When do the charges 1 and −2 bind the state (0,0,0)?

An electron in ℝ³ has H = −½Δ − 1/r_A + 2/r_B in atomic units, with A and B fixed R apart. In ξ = (r_A+r_B)/R and η = (r_B−r_A)/R, that state has axial angular momentum m = 0, no node in ξ and no node in η. We enclose the critical distance R* beyond which its energy E is negative.

Bounds are rounded outwards (lower ones down, upper ones up). Gaps and percentages come from the printed bounds, and the last table's shares are rounded down.

Far apart it is A's n = 1 parabolic state with n₁ = 0 and n₂ = 0, and E ≈ −1/2 + 2/R, whose first two terms cancel at R = 4. By scaling, a level once bound stays so as R grows. At zero energy, 2r_Ar_B·H splits into X = −∂(ξ²−1)∂ + Rξ and Y = −∂(1−η²)∂ − 3Rη. The state is bound exactly when X's lowest eigenvalue α and Y's lowest β have α + β < 0.
Put κ² = 2R and x = κ(ξ−1). Expand in Laguerre functions, f = e^(−x/2) Σ cₖLₖ(x). X is the diagonal κ(2k+1) + κ²/2 + ¼, plus D†D with D = x d/dx + ½. D†D is a sum of squares, Σ ¼[k·cₖ₋₁ − (k+1)cₖ₊₁]². On series Σ (2l+1)uₗPₗ(η) of Legendre polynomials, Y has the form Σ [(2l+1)(l²+l−3R)uₗ² + 3R(l+1)(uₗ−uₗ₊₁)²]. Dropping squares lowers every eigenvalue, setting coefficients to zero raises it, and the negative pivots of Gaussian elimination count a form's negative eigenvalues. Forms are shown rounded, but their pivots come from the exact ones.

Take κ = 2.7, so R = 3.645, and drop the squares that reach k ≥ 3 or l ≥ 5. X − 6.8 leaves a tail ≥ 15.9 and
−0.205c₀² + 5.195c₁² + 10.60c₂² + 0.25c₁² + 0.25(c₀ − 2c₂)²,
with the pivots 0.0450 (c₀), 5.45 (c₁), 6.04 (c₂), so α ≥ 6.8. Y + 6.8 leaves a tail ≥ 25.8 and this matrix:
l | diagonal | to l+1 | pivot
0 | 6.8 | −10.94 | 6.80
1 | 26.4 | −21.87 | 8.82
2 | 64 | −32.81 | 9.74
3 | 131.6 | −43.74 | 21.2
4 | 186.5 | – | 96.1
With no negative pivot, β ≥ −6.8, so R* ≥ 3.645.

Take κ = 2.8, so R = 3.92, and zero the coefficients with k ≥ 3 or l ≥ 5. X − 7.3 leaves the form
−0.33c₀² + 5.27c₁² + 10.87c₂² + 0.25c₁² + 0.25(c₀ − 2c₂)² + 0.25(2c₁)² + 0.25(3c₂)²,
with the pivots −0.0800 (c₀), 6.52 (c₁), 17.2 (c₂), so α < 7.3. Y + 7.3 leaves this matrix:
l | diagonal | to l+1 | pivot
0 | 7.3 | −11.76 | 7.30
1 | 27.9 | −23.52 | 8.96
2 | 66.5 | −35.28 | 4.73
3 | 135.1 | −47.04 | −128
4 | 245.7 | – | 263
With one negative pivot, β < −7.3, so R* < 3.92.

With R tuned, longer cuts close in on R*:
Laguerre terms | Legendre terms | R* ≥ | R* < | gap/R* | time
2 | 2 | 1.74 | 7.17 | 147% | 6 ms
2 | 3 | 2.84 | 3.95 | 30% | 6 ms
3 | 4 | 3.60 | 3.72 | 3.2% | 9 ms
3 | 5 | 3.6904 | 3.6984 | 0.22% | 10 ms
4 | 6 | 3.6942 | 3.6979 | 0.10% | 10 ms
6 | 6 | 3.69730 | 3.69750 | 0.0054% | 10 ms
9 | 7 | 3.6974685 | 3.6974701 | 4.3×10⁻⁵% | 20 ms
The estimate 4 was 8.2% too large.

Past 3.70, separation at E < 0 encloses the energy:
R | E | share of −1/2, at least | large-R series
4.1 | [−0.0401, −0.0400] | 8.0% | −0.0122
4.8 | [−0.0989, −0.0988] | 19% | −0.0833
5.9 | [−0.169, −0.168] | 33% | −0.161
7.4 | [−0.233, −0.232] | 46% | −0.230
11 | [−0.319, −0.318] | 63% | −0.318
18 | [−0.389, −0.388] | 77% | −0.389